Temple's bound with a proved gap for a 12-site piece of the triangular lattice in the Hubbard model

The sites, with one orbital each, lie on a triangular grid:

   1   2   3
 4       5   6   7
           8   9  10  11
                    12

The 18 nearest-neighbour bonds are 1–2–3, 5–6–7, 8–9–10–11–12, 1–4, 2–5, 3–5, 3–6, 5–8, 6–8, 6–9, 7–9, 7–10 and 10–12. The Hamiltonian is H = −t Σ hᵢⱼ + U Σ nᵢ↑nᵢ↓, where hᵢⱼ = Σσ (c†ᵢσ cⱼσ + h.c.) hops along a bond. Here t = 1 and U = 6, so energies are in units of t.

With five electrons and total spin 1/2, this finite lattice model has 8,580 multiplets, with energies E₀ ≤ E₁ ≤ …. We bound E₀ from both sides, using only products of the Hamiltonian with vectors.

Bounds are rounded outwards: lower ones (including Temple's ρ) down, and upper ones (the mean energies) up. Differences and percentages come from the printed numbers.

Temple's inequality says that a state with mean energy m and variance σ² gives E₀ ≥ m − σ²/(ρ − m), provided that m < ρ ≤ E₁. It follows from ⟨(H − E₀)(H − ρ)⟩ ≥ 0. A Ritz value for E₁ is an upper bound, so it can't serve as ρ. But the repulsion is positive, so no level Eⱼ falls as U grows, and at U = 0 all are known. The one-electron levels are −3.5744, −2.4300, −1.6103, −1, −0.2866, 0.3156, 1 (three times), 1.6303, 1.7987 and 2.1566. Listing their occupations from the lowest up, the free doublets begin:

level | occupations | energy
E₀ | 221 | −13.6191
E₁ | 2201 | −13.0088
E₂ | 212 | −12.7994
E₃ | 22001 | −12.2954
E₄–E₅ | 2111 | −12.1891
E₆ | 220001 | −11.6932
E₇ | 122 | −11.6550
E₈ | 2102 | −11.5788
E₉–E₁₀ | 21101 | −11.4757
E₁₁ | 2021 | −11.3694
E₁₂–E₁₃ | 1211 | −11.0447

The free E₁ gives ρ = −13.009, but at U = 6 the best trial state has m = −11.763497, which is above it. So start from E₁₂ ≥ −11.045 and raise U in steps, with the start and the steps planned from the numerical low spectrum up to the final U. Eⱼ ≥ x means that at most j levels lie below x, so finding i of them in a window under x leaves at most j − i below the window, there and at all larger U. Residuals verify each value to 10⁻⁴ (0.4 s in all, without the planning).

U | known | eigenvalues found below that | conclusion
0.65 | E₁₂ ≥ −11.045 | −11.0625, −11.1243, −11.1535, −11.2675, −11.3282, −11.3622 | E₆ ≥ −11.363
1.7 | E₆ ≥ −11.363 | −11.3683, −11.4783, −11.5207 | E₃ ≥ −11.521
3.5 | E₃ ≥ −11.521 | −11.5301 | E₂ ≥ −11.531
4.7 | E₂ ≥ −11.531 | −11.5404 | E₁ ≥ −11.541

So ρ = −11.541 is valid at U = 6, whereas such a chain from E₉ or E₁₁ is estimated to end near −11.78. The trial states are Lanczos vectors grown from the free ground doublet, which has Σ⟨nᵢ↑nᵢ↓⟩ = 0.0071 + 0.0542 + 0.0428 + 0.0004 + 0.0695 + 0.0757 + 0.0342 + 0.0250 + 0.0604 + 0.1146 + 2×0.0357 = 0.5553, and so m ≈ −13.6191 + 6×0.5553. The tridiagonal matrix begins with −10.29, −0.23, 6.70, −1.54, 0.47 on its diagonal and 3.73, 4.35, 7.10, 5.90 beside it. Lehmann's bound is Temple's for the vector of the same Krylov space that makes it highest. Widths are shares of the 1.48 that m gains in all.

Lanczos steps | m ≥ E₀ | σ² | ρ − m | Temple | width | Lehmann | width
0 | −10.287 | 13.9 | −1.254 | no bound | – | no bound | –
1 | −11.517 | 1.86 | −0.024 | no bound | – | no bound | –
2 | −11.627 | 0.323 | 0.086 | −15.4 | 255% | −14.9 | 221%
3 | −11.672 | 0.215 | 0.131 | −13.32 | 111% | −12.65 | 66%
4 | −11.7009 | 0.180 | 0.1599 | −12.83 | 76% | −12.19 | 33%
6 | −11.738 | 0.0997 | 0.197 | −12.25 | 35% | −11.90 | 11%
8 | −11.7536 | 0.0336 | 0.2126 | −11.92 | 11% | −11.809 | 3.7%
10 | −11.759 | 0.0114 | 0.218 | −11.812 | 3.6% | −11.779 | 1.4%
12 | −11.7618 | 0.00462 | 0.2208 | −11.783 | 1.4% | −11.7690 | 0.49%
15 | −11.76298 | 0.00126 | 0.22198 | −11.7687 | 0.39% | −11.7649 | 0.13%
20 | −11.76346 | 0.000193 | 0.22246 | −11.76433 | 0.059% | −11.76372 | 0.018%
25 | −11.763497 | 0.0000041 | 0.222497 | −11.763516 | 0.0013% | −11.763508 | 0.00074%

Taking E₀ ≈ −11.763497, after eight steps the upper bound is off by 0.0099 and Temple's by 0.16. The inequality allows the admixed states to sit at ρ, 0.222 above E₀, while their typical excitation energy σ²/(m − E₀) is 0.0336/0.0099 ≈ 3.4. The numerical E₁ ≈ −11.340 in place of ρ would narrow Temple's last bracket by a factor of 1.90. Temple's last bound is −11.763516, and Lehmann's best gives −11.763508 ≤ E₀ ≤ −11.763497. This doublet is nondegenerate, with the next at least 0.222497 higher.